Free energy of the Ising ferromagnet on a two-dimensional net with coordination 3, 4 and 5

The infinite net has sites A, B, C and D in each cell (x,y). The bonds are A–B, A–B(1,0), A–C, A–D(1,−1), B–C, B–D, B–D(0,−1), C–D and their translates, where a bare letter means cell 0. Each site has a spin + or −, and δᵢⱼ is 1 for equal spins and 0 otherwise. The Boltzmann weight has a factor 3^δᵢⱼ for each bond. Up to a shift of the energy's zero, that is H = −ΣJσᵢσⱼ with βJ = 0.549. Z sums these weights on a box of N sites with free boundaries. Bound p = lim (ln Z)/N, which is −βf per site.

Bounds are rounded outwards (lower ones down, upper ones up). Gaps and percentages come from the printed numbers.

Give the states +, − independent probabilities (1/65, 64/65) on A and D; (1/163, 162/163) on B; (1/25, 24/25) on C. By Gibbs–Bogoliubov, p is at least any state's entropy plus its mean log weight, here 0.0911 + 1.9326 ln 3, so p ≥ 2.2142.

Order the sites by y, then x, then letter, and write the weight as a product of one factor W per site, which depends on that site and on a few earlier ones, its shield. Summing over the last site turns its W into a number R(shield), and so on backwards, so each site multiplies Z by between min R and max R. Moving a positive factor from some sites in one W to their translates in another leaves p unchanged, and can make R more even. Each site is numbered 0, and its shield 1, 2, … is the first k of its list, but always includes those before the semicolon, with which it interacts.
A: D(1,−1); A(−1,0), D(0,−1), D(2,−1), D(−1,0), D(3,−1), D(−2,0), D(4,−1), D(−3,0), D(5,−1)
B: A, A(−1,0), D(0,−1); D(−1,0), D(1,−1), D(−2,0), D(2,−1), D(−3,0), D(3,−1), D(4,−1)
C: B, A; D(−1,0), D(1,−1), D(−2,0), D(2,−1), D(−3,0), D(3,−1), D(4,−1), D(−4,0)
D: C, B; D(−1,0), A, D(1,−1), D(−2,0), D(2,−1), D(−3,0), D(3,−1), D(4,−1)
Shield states are listed up to reversing all spins.

With nothing moved, only the sites that interact with site 0 matter.
A: W = 3^δ₀₁, and R = 3 + 1 = 4 always.
B: W = 3^(δ₀₁ + δ₀₂ + δ₀₃), so R(+++) = 27 + 1 = 28, R(++−) = R(+−+) = R(+−−) = 9 + 3 = 12.
C: W = 3^(δ₀₁ + δ₀₂), so R(++) = 9 + 1 = 10, R(+−) = 2×3 = 6.
D: W = 3^(δ₀₁ + δ₀₂), so R(++) = 9 + 1 = 10, R(+−) = 2×3 = 6.
Hence 4 × 12 × 6 × 6 ≤ e^(4p) ≤ 4 × 28 × 10 × 10, and 1.863 ≤ p ≤ 2.331.

At k = 1, move factors from 1,2 of C to 0,1 of B and 1,2 of D to 0,1 of C.
A: W = 3^δ₀₁, and R = 3 + 1 = 4 always.
B: W = 3^(δ₀₁ + δ₀₂ + δ₀₃) · 2^δ₀₁, so R(+++) = 54 + 1 = 55, R(++−) = R(+−+) = 18 + 3 = 21, R(+−−) = 6 + 9 = 15.
C: W = 3^(δ₀₁ + δ₀₂) · (1/2)^δ₁₂ · (5/3)^δ₀₁, and R = 15/2 + 1/2 = 8 always.
D: W = 3^(δ₀₁ + δ₀₂) · (3/5)^δ₁₂, and R = 27/5 + 3/5 = 6 always.
Hence 4 × 15 × 8 × 6 ≤ e^(4p) ≤ 4 × 55 × 8 × 6, and 1.991 ≤ p ≤ 2.317.

At k = 3, move factors from 2,3 of A to 0,1 of A; 1,2 of B to 0,2 of A; 1,3 of B to 0,3 of A; 2,3 of B to 0,1 of A; 1,2 of C to 0,1 of B and 1,2 of D to 0,1 of C.
A: W = 3^δ₀₁ · (5/6)^(δ₀₁ − δ₂₃) · (13/7)^(δ₀₂ + δ₀₃) · (7/5)^δ₀₁, so R(+++) = 507/35 + 6/5 = 549/35, R(++−) = R(+−+) = 13/2 + 13/7 = 117/14, R(+−−) = 21/5 + 1014/245 = 2043/245.
B: W = 3^(δ₀₁ + δ₀₂ + δ₀₃) · (7/13)^(δ₁₂ + δ₁₃) · (5/7)^δ₂₃ · 2^δ₀₁, so R(+++) = 1890/169 + 35/169 = 1925/169, R(++−) = R(+−+) = 126/13 + 21/13 = 147/13, R(+−−) = 30/7 + 45/7 = 75/7.
C: W = 3^(δ₀₁ + δ₀₂) · (1/2)^δ₁₂ · (5/3)^δ₀₁, and R = 15/2 + 1/2 = 8 always.
D: W = 3^(δ₀₁ + δ₀₂) · (3/5)^δ₁₂, and R = 27/5 + 3/5 = 6 always.
Hence 2043/245 × 75/7 × 8 × 6 ≤ e^(4p) ≤ 549/35 × 1925/169 × 8 × 6, and 2.090 ≤ p ≤ 2.265.

Next, arbitrary moved factors are optimized for each side separately, the lower one by a local search, which tries breaking the symmetry only up to k = 8. The upper bound is then the Markov entropy decomposition, which replaces the entropy per site by that of a site given its shield. Gaps are relative to Δ = p − 1.7918, the gain over uniformly random states, which is 0.428 at the midpoint of the best bounds.
k | shield states | p ≥ | p ≤ | gap/Δ | time
1 | 9 | 2.218 | 2.275 | 13% | 0.1 s
2 | 10 | 2.218 | 2.275 | 13% | 0.1 s
3 | 16 | 2.219 | 2.247 | 6.5% | 0.2 s
4 | 32 | 2.219 | 2.235 | 3.7% | 0.2 s
6 | 128 | 2.2191 | 2.2259 | 1.6% | 0.5 s
8 | 512 | 2.2191 | 2.2219 | 0.65% | 2 s
10 | 2,048 | 2.21917 | 2.21986 | 0.16% | 10 s

The table's best lower bound uses factors that break the symmetry as the product state does. The symmetric ones found give only 2.181. The Bethe approximation, 2.2172, lies 0.46% of Δ below the best lower bound. At k = 8, the upper bound is 2.331 with nothing moved, no better with one-site factors, 2.2233 with pairs, no better with triples and 2.2219 with four-site factors, as with all factors.

The local distribution that attains the k = 10 upper bound has, uncertified, ⟨δᵢⱼ⟩ = 0.949, against 0.966 in the product state. With the weight 3^(δᵢⱼ) changed to w^(δᵢⱼ), w = 20/7 gives p ≤ 2.12799 and w = 63/20 gives p ≤ 2.31308. As p is convex in ln w, with slope 2⟨δᵢⱼ⟩, chords to p ≥ 2.21917 prove 0.934 ≤ ⟨δᵢⱼ⟩ ≤ 0.963, averaged over bonds. For the entropy s = p − 2⟨δᵢⱼ⟩ ln(3) that means 0.103 ≤ s ≤ 0.168, out of ln 2 = 0.693.